The Ising ferromagnet in a field on a two-dimensional net with coordination 3 and 7, from its Lee–Yang zeros

The infinite net has sites A and B in each cell (r₁,r₂). The bonds are A–B, A–B(1,0), A–B(0,−1), B–B(1,0), B–B(0,1) and their translates, where a bare letter means cell 0. Relative to all spins up, each bond of unlike spins has weight u = e^(−2βJ) = 2/3, and each down spin z = e^(−2βh) = 1/2. Bound p = lim (ln Z)/N per site.

Bounds are rounded outwards (lower ones down, upper ones up), and the table's gaps come from the printed numbers.

By Lee and Yang all zeros lie at z = e^(iθ), so p is the mean of g(x) = ½ ln(1/4 + (1/2)x) over x = 2 − 2cos θ in [0, 4], and g's derivatives alternate in sign. The cluster expansion p = Σ bₖzᵏ gives cₖ = ⟨cos kθ⟩ = −k bₖ, and then ⟨x⟩ = 2 − 2c₁, ⟨x²⟩ = 6 − 8c₁ + 2c₂, and so on.

A cell has one site of coordination 3 and one site of coordination 7, five bonds, two triangles and three four-rings. Expanding the density of down spins on Weitz's tree of self-avoiding walks gives, per cell of two sites:
2b₁ = u³ + u⁷, so c₁ = −388/2187
2b₂ = −(1/2)u⁶ + 3u⁸ − 3u¹⁰ + 2u¹² − (5/2)u¹⁴, so c₂ ≈ −0.02799
2b₃ = (10/3)u⁹ − 7u¹¹ + 15u¹³ − 27u¹⁵ + 22u¹⁷ − 16u¹⁹ + (31/3)u²¹, so c₃ ≈ −0.05757
2b₄ = u¹⁰ − (5/4)u¹² + 25u¹⁴ − (181/2)u¹⁶ + 153u¹⁸ − (453/2)u²⁰ + 259u²² − 186u²⁴ + 118u²⁶ − (209/4)u²⁸, so c₄ ≈ −0.03409
2b₅ = 9u¹³ + (26/5)u¹⁵ − 99u¹⁷ + 328u¹⁹ − 944u²¹ + 1816u²³ − 2453u²⁵ + 2815u²⁷ − 2513u²⁹ + 1613u³¹ − 872u³³ + (1476/5)u³⁵, so c₅ ≈ −0.03840
2b₆ = 9u¹⁴ − 2u¹⁶ + (10/3)u¹⁸ + 99u²⁰ − (2857/2)u²² + 5016u²⁴ − (22821/2)u²⁶ + 21097u²⁸ − (60159/2)u³⁰ + 33927u³² − 32276u³⁴ + (73010/3)u³⁶ − 14022u³⁸ + 6520u⁴⁰ − (10739/6)u⁴², so c₆ ≈ −0.03142
The next cₖ are about −0.0318, −0.0273.

For k = 0, 1, …, the moments mₖ = ⟨xᵏ⟩ begin 1, 5150/2187, then about 7.36332, 25.1017, 89.1558, 324.372. The means of (4 − x)xᵏ begin 3598/2187, then about 2.05597, 4.35163, 11.2508, 32.2508. These means, and the rules and series below, use the unrounded cₖ.

A Gauss, Radau or Lobatto rule replaces the spectrum by a few weighted nodes with the same moments up to order K, fixing none, one or both ends of x's range as nodes. The others are the roots of a polynomial that is orthogonal under the weight which vanishes at those ends. The rule integrates a Hermite interpolant of g, whose remainder has one sign, so rules with a node at 0 give lower bounds and the others upper bounds.
K = 1: Lobatto gives 0.4113 g(0) + 0.5887 g(4) ≈ −0.2851 + 0.2387, so p ≥ −0.047.
   Gauss gives g(2.355), so p ≤ 0.178.
K = 2: Radau gives 0.24692 g(0) + 0.75308 g(3.1269) ≈ −0.17115 + 0.22413, so p ≥ 0.052.
   Radau gives 0.5982 g(1.250) + 0.4018 g(4) ≈ −0.040 + 0.163, so p ≤ 0.123.
K = 3: Lobatto gives 0.1685 g(0) + 0.5157 g(2.117) + 0.3158 g(4) ≈ −0.117 + 0.069 + 0.128, so p ≥ 0.080.
   Gauss, from the roots of x² − 4.269x + 2.690, gives 0.4194 g(0.7685) + 0.5806 g(3.501) ≈ −0.095 + 0.201, so p ≤ 0.106.
K = 4: Radau, from the roots of x² − 5.1344x + 5.3951, gives 0.1238 g(0) + 0.3899 g(1.474) + 0.4863 g(3.661) ≈ −0.0858 − 0.0026 + 0.1781, so p ≥ 0.0897.
   Radau, from the roots of x² − 3.2613x + 1.4306, gives 0.31783 g(0.5223) + 0.42812 g(2.739) + 0.25405 g(4) ≈ −0.1066 + 0.1032 + 0.1030, so p ≤ 0.0996.

Gaps are relative to the last row's midpoint, p ≈ 0.0955.
K | p ≥ | p ≤ | gap/p
5 | 0.0931 | 0.0972 | 4.3%
6 | 0.0945 | 0.0963 | 1.9%
7 | 0.09508 | 0.09582 | 0.77%
8 | 0.09532 | 0.09565 | 0.35%
These rules and 8 exact moments took 2 s. Up to K = 1 the lower rules don't beat the trivial p ≥ 0. The cluster expansion begins with about 0.08871 + 0.003498 + 0.002399 + 0.0005327 ≈ 0.09514. Over a range of z, until the bounds grow wide, K = 8 gives:
z | p ≥ | p ≤
1/10 | 0.017901 | 0.017902
1/4 | 0.045569 | 0.045571
1/2 | 0.09532 | 0.09565
3/4 | 0.1492 | 0.1592

The magnetization is M = ⟨(3/4)/(1/4 + (1/2)x)⟩. That function's derivatives have the opposite signs, so the K = 8 rules swap sides and give 0.7834 ≤ M ≤ 0.7890. Using only |cₖ| ≤ 1 beyond order 8 would leave a gap of 0.00079 in p, 2.4 times the one in the row K = 8.